First hole band in a continuum model of twisted bilayer WS₂ at 2°

Take a moiré period of 9.1 nm and a mass of 0.4 mₑ, rounded so that a wave p = (h, j), in reciprocal vectors 60° apart, costs 61|p|² = 61(h² + hj + j²) meV. Summing over g = (1, 0), (−1, 1), (0, −1), and with illustrative couplings, one valley's holes see −10 Σ cos(g·r + 75°) in layer 1 and −10 Σ cos(g·r − 75°) in layer 2. Tunnelling out of layer 2 multiplies by −6 Σ exp(iq·r), over q = (−1/3, −1/3), (2/3, −1/3), (−1/3, 2/3). Bloch vector k has p = k + G + K in layer 1 and k + G − K in layer 2, with K = (1/3, 1/3). G is any reciprocal vector. With bands E₁(k) ≤ E₂(k) ≤ …, bound the first one's width W and the gap Δ = min E₂ − max E₁, and test whether the band is topological.

Bounds not marked as approximate are rounded outwards (lower ones down, upper ones up), scaled squared distances up and margins down. Percentages and bounds on W and Δ come from the printed numbers.

The potential is at least −21.3 and the tunnelling at most 18 in norm, so H ≥ 61|p|² − 39.3. Using that on the waves beyond a cutoff, in the Schur complement, gives a lower matrix to set against Ritz's. At Γ and ±K, combine each wave with its turns by 120°, which takes (1, 0) to (−1, 1), and by 240°, weighted by 1, ωᵐ and ω²ᵐ, with ω = exp(2πi/3). H conserves this rotation index m, and the waves with |p|² ≤ 1/3 give these small matrices:

k | m | layer: diagonal entry | size of coupling | lowest level ≤ | with more waves
Γ | 0 | 1: 61/3 − 10 cos 75° ≈ 17.75; 2: 61/3 − 10 cos 75° ≈ 17.75 | 12 | 5.8 | [4.4, 4.5]
Γ | 1 | 1: 61/3 − 10 cos 195° ≈ 29.99; 2: 61/3 − 10 cos 195° ≈ 29.99 | 6 | 24.0 | [19.7, 19.8]
Γ | 2 | 1: 61/3 − 10 cos 315° ≈ 13.26; 2: 61/3 − 10 cos 315° ≈ 13.26 | 6 | 7.3 | [6.8, 6.9]
K | 0 | 1: 61/3 − 10 cos 75° ≈ 17.75; 2: 0 | 6√3 | −4.7 | [−6.9, −6.8]
K | 1 | 1: 61/3 − 10 cos 315° ≈ 13.26 | – | 13.3 | [10.9, 11.0]
K | 2 | 1: 61/3 − 10 cos 195° ≈ 29.99 | – | 30.0 | [25.1, 25.2]

Inversion with the layers swapped gives −K the levels of K, with the same m. In the whole zone |k| ≤ 1/√3, and one lower matrix serves for all levels below 12 if the omitted waves lie higher:

waves | omitted waves at least | upper − lower for E₁ and E₂ at the corners
24 | 61(√(13/3) − 1/√3)² − 39.3 ≈ 99 | up to about 0.21
42 | 61(√(19/3) − 1/√3)² − 39.3 ≈ 190 | up to about 0.0021

The symmetry k → −k, the rotations and a mirror with complex conjugation leave 1/12 of the zone, a triangle with corners Γ = (0, 0), M = (1/2, 0) and K = (1/3, 1/3). Cut it into cells, and let μ ≤ E₁ be the lower matrix's least eigenvalue. For any point c, μ − 61|k − c|² is concave in k, so its least value at the corners bounds the whole cell. With rounded entries, four triangles give E₁ ≥ −7.2:

corners | μ there | c | 61 × squared distance to c | least difference
Γ, M, (1/6, 1/6) | 4.4, −5.5, −3.5 | (0.4, 0.03) | 10.6, 0.5, 2.6 | −6.2
(1/6, 1/6), (1/3, 1/12), K | −3.5, −5.0, −6.9 | (0.33, 0.27) | 3.4, 2.1, 0.3 | −7.2
(1/3, 1/12), (5/12, 1/6), K | −5.0, −6.3, −6.9 | (0.33, 0.27) | 2.1, 0.6, 0.3 | −7.2
(1/3, 1/12), M, (5/12, 1/6) | −5.0, −5.5, −6.3 | (0.43, 0.14) | 1.2, 0.9, 0.1 | −6.4

From above, freeze each cell's lowest state at its centre. Its energy is convex in k, so the corners prove E₁ ≤ 6.1:

corners | frozen state's energy there
Γ, (1/4, 0), (1/12, 1/12) | 6.1, −1.6, 1.0
(1/12, 1/12), (1/4, 0), (1/6, 1/6) | 0.9, −1.5, −3.0
(1/6, 1/6), M, K | −2.9, −3.6, −6.0
(1/4, 0), M, (1/6, 1/6) | −1.9, −4.7, −2.3

E₂ is bounded from below like E₁, after adding to the lower matrix a large multiple of the projector on the centre's lowest state, which has rank one. Conversely, E₁ ≤ −6.8995 at K, E₁ ≥ 4.4701 at Γ and E₂ ≤ 5.7908 at M, so Δ ≤ 1.3207 and W ≥ 11.3696. The slack is the distance to that, as a share of it. Now bisect the worst cell repeatedly, each half keeping its parent's bound if that is better. Here the corner values and distances aren't rounded.

triangles, at most | min E₁ ≥ | max E₁ ≤ | min E₂ ≥ | W ≤ | slack | time
4 | −7.2 | 6.1 | 4.6 | 13.3 | 17% | 91 ms
16 | −6.9023 | 4.4727 | 5.7796 | 11.3750 | 0.047% | 0.4 s

So 11.3696 ≤ W ≤ 11.3750 and 1.3069 ≤ Δ ≤ 1.3207 meV. The band is isolated, with Δ/W ≥ 0.11, and has m = 0, 0 and 0 at Γ, K and −K. Up to sign, their sum is the Chern number modulo 3, so that is a multiple of 3, perhaps zero.

As the tunnelling varies from its 6 meV, these are the lowest state's m and the least margin by which it lies below the next:

tunnelling | Γ | K | −K
2 | 2, by 2.5 | 0, by 14 | 0, by 14
5 | 0, by 1.1 | 0, by 16 | 0, by 16
12 | 0, by 9.5 | 0, by 24 | 0, by 24
30 | 0, by 28 | 0, by 40 | 0, by 40

So bands 1 and 2 touch at Γ between 2 and 5.